Two-sided bounds on the ionization energies of methyl nitrate

Methyl nitrate, CH₃NO₃, has the SMILES CO[N+](=O)[O-], whose order numbers its heavy atoms. The conformer taken has these (x, y, z) in Å and their images under x → −x: C1 (0, 0.08, 1.04), O2 (0, 0.81, −0.20), N3 (0, −0.03, −1.34), O4 (0, −1.23, −1.16), O5 (0, 0.60, −2.38), H on C1 (−0.90, −0.54, 1.13), H on C1 (0, 0.86, 1.79). Ĥ is the Coulomb Hamiltonian of 8 electrons (32 more are frozen) in 8 orbitals: 15a′² 3a″² 16a′² 4a″² of Hartree–Fock (RHF) in cc-pVDZ, and the span of their 4 most occupied MP2 natural virtuals. Its rounded integrals define a finite-basis problem, not the continuum one. Energies are in eV, with totals counted from E(RHF) = −318.491 Eh. The Fock levels are 15a′ −14.23 (49% on O4), 3a″ −14.12 (52% on O2), 16a′ −13.93 (64% on O5), 4a″ −12.97 (54% on O5), 5a″ 5.89 (46% on N3), 17a′ 12.49 (45% on O2), 18a′ 22.90 and 19a′ 27.98. Percentages are uncertified weights of orbitals on atoms and, below, of vectors in excitations i → a of the RHF determinant (only the largest are listed).

ψ is the lowest of 900 ¹A′ states (in Cs). Bound the vertical ionization energies I₁ ≤ I₂ ≤ …, counted within each symmetry, to ²A″ and ²A′ states of CH₃NO₃⁺ in the same orbitals, with trial spaces of up to n + 1 holes and n particles (1h, 2h1p, …) and sharp floors under higher levels. Bounds are rounded outwards. Widths are taken from the printed bounds; other table entries, intermediate steps and diagnostics use unrounded values.

As exceptions, the intervals for I + ε and comparisons between bounds come from the printed numbers. In the tables, the Ritz value θ₁ is an upper bound, and so is rounded up.

A converged Temple bound fixes ψ's energy at −2.0288. Counted from there, Ritz values θ_j are upper bounds on I_j. Let W be the Gram matrix of their residuals, with W₁₁ = σ₁². Let β_m be level m + 1, rounded down after an untimed diagonalization and proved by a Cholesky factorization, so that I_(m+1) ≥ β_m. If θ_m < β_m, the eigenvalues of the m×m matrix θ_j δ_jk − W_jk/√((β_m − θ_j)(β_m − θ_k)) are lower bounds on I₁ to I_m (Lehmann; Temple for m = 1).

²A″ has 1170 states, beginning with 76% 4a″ hole, 75% 3a″ hole, 70% 3a″ 4a″ → 5a″ and 98% 15a′ 16a′ → 5a″, and β₁ = 13.32, β₂ = 20.70 and β₃ = 21.13. The bare 4a″ hole has θ = 12.973 + 2.029, and 29% of its variance is from 2h1p terms; its largest part is 14% 16a′ 4a″² → 5a″ 18a′. At 4h3p, θ₁ = 12.843, θ₂ = 13.367, W₁₁ = 2.280, W₂₂ = 3.246 and |W₁₂| = 1.616. Temple gives I₁ ≥ 12.843 − 2.280/(13.32 − 12.843) ≈ 8.06. For m = 2 the diagonal is 12.843 − 2.280/7.857 = 12.55 and 13.367 − 3.246/7.333 = 12.92, and the coupling 1.616/√(7.857×7.333) = 0.213, so I₁ ≥ 12.45 and I₂ ≥ 13.02.
space | size | ms | θ₁ | σ₁ | I₁ ≥ (m = 1) | I₁ ≥ (m = 2) | I₁ ≥ (m = 3) | I₂ without β₁
1h | 2 | 1 | 15.01 | 9.06 | – | −7.64 | – | [0.81, 16.15]
2h1p | 34 | 2 | 13.96 | 7.02 | – | −0.76 | – | [6.93, 15.18]
3h2p | 206 | 3 | 12.92 | 2.55 | −3.09 | 11.92 | – | [12.50, 13.45]
4h3p | 585 | 16 | 12.85 | 1.51 | 8.06 | 12.45 | 12.47 | [13.02, 13.37]
5h4p | 967 | 69 | 12.816 | 0.303 | 12.633 | 12.803 | 12.804 | [13.314, 13.330]
6h5p | 1137 | 110 | 12.8150 | 0.103 | 12.7938 | 12.8136 | 12.8136 | [13.3266, 13.3287]
At 3h2p, m = 2 is 16 times as tight as Temple.

²A′ has 1182 states, beginning with 90% 16a′ hole, 91% 15a′ hole, 50% 3a″ 16a′ → 5a″ and 73% 16a′ 4a″ → 5a″, and β₁ = 13.57, β₂ = 20.55 and β₃ = 21.47. The bare 16a′ hole has θ = 13.930 + 2.029, and 39% of its variance is from 2h1p terms; its largest part is 15% 16a′ 4a″² → 5a″². At 4h3p, Temple gives I₁ ≥ 12.954 − 1.208²/(13.57 − 12.954) ≈ 10.58.
space | size | ms | θ₁ | σ₁ | I₁ ≥ (m = 1) | I₁ ≥ (m = 2) | I₁ ≥ (m = 3) | I₂ without β₁
1h | 2 | 1 | 15.96 | 10.4 | – | −7.76 | – | [−7.51, 16.26]
2h1p | 34 | 2 | 14.16 | 7.10 | – | 4.80 | – | [6.34, 14.89]
3h2p | 206 | 3 | 13.07 | 2.86 | −3.24 | 11.97 | −18.21 | [12.65, 13.69]
4h3p | 591 | 15 | 12.96 | 1.21 | 10.58 | 12.76 | 12.78 | [13.36, 13.60]
5h4p | 973 | 68 | 12.9360 | 0.269 | 12.8219 | 12.9264 | 12.9274 | [13.5685, 13.5758]
6h5p | 1147 | 110 | 12.9353 | 0.0211 | 12.9345 | 12.9351 | 12.9351 | [13.5751, 13.5753]
At 3h2p, m = 2 is 15 times as tight as Temple.

The best bounds, including those from β, compare with Koopmans' theorem (ε is the Fock level, as rounded) as follows, for the distinct tabulated levels enclosed to within 2 eV:
state | largest part | I | width/I | Koopmans' −ε | I + ε
1 ²A″ | 76% 4a″ hole | [12.8136, 12.8150] | 0.011% | 12.97 | [−0.1564, −0.1550]
1 ²A′ | 90% 16a′ hole | [12.9351, 12.9353] | 0.0015% | 13.93 | [−0.9949, −0.9947]
2 ²A″ | 75% 3a″ hole | [13.3266, 13.3287] | 0.016% | 14.12 | [−0.7934, −0.7913]
2 ²A′ | 91% 15a′ hole | [13.5751, 13.5753] | 0.0015% | 14.23 | [−0.6549, −0.6547]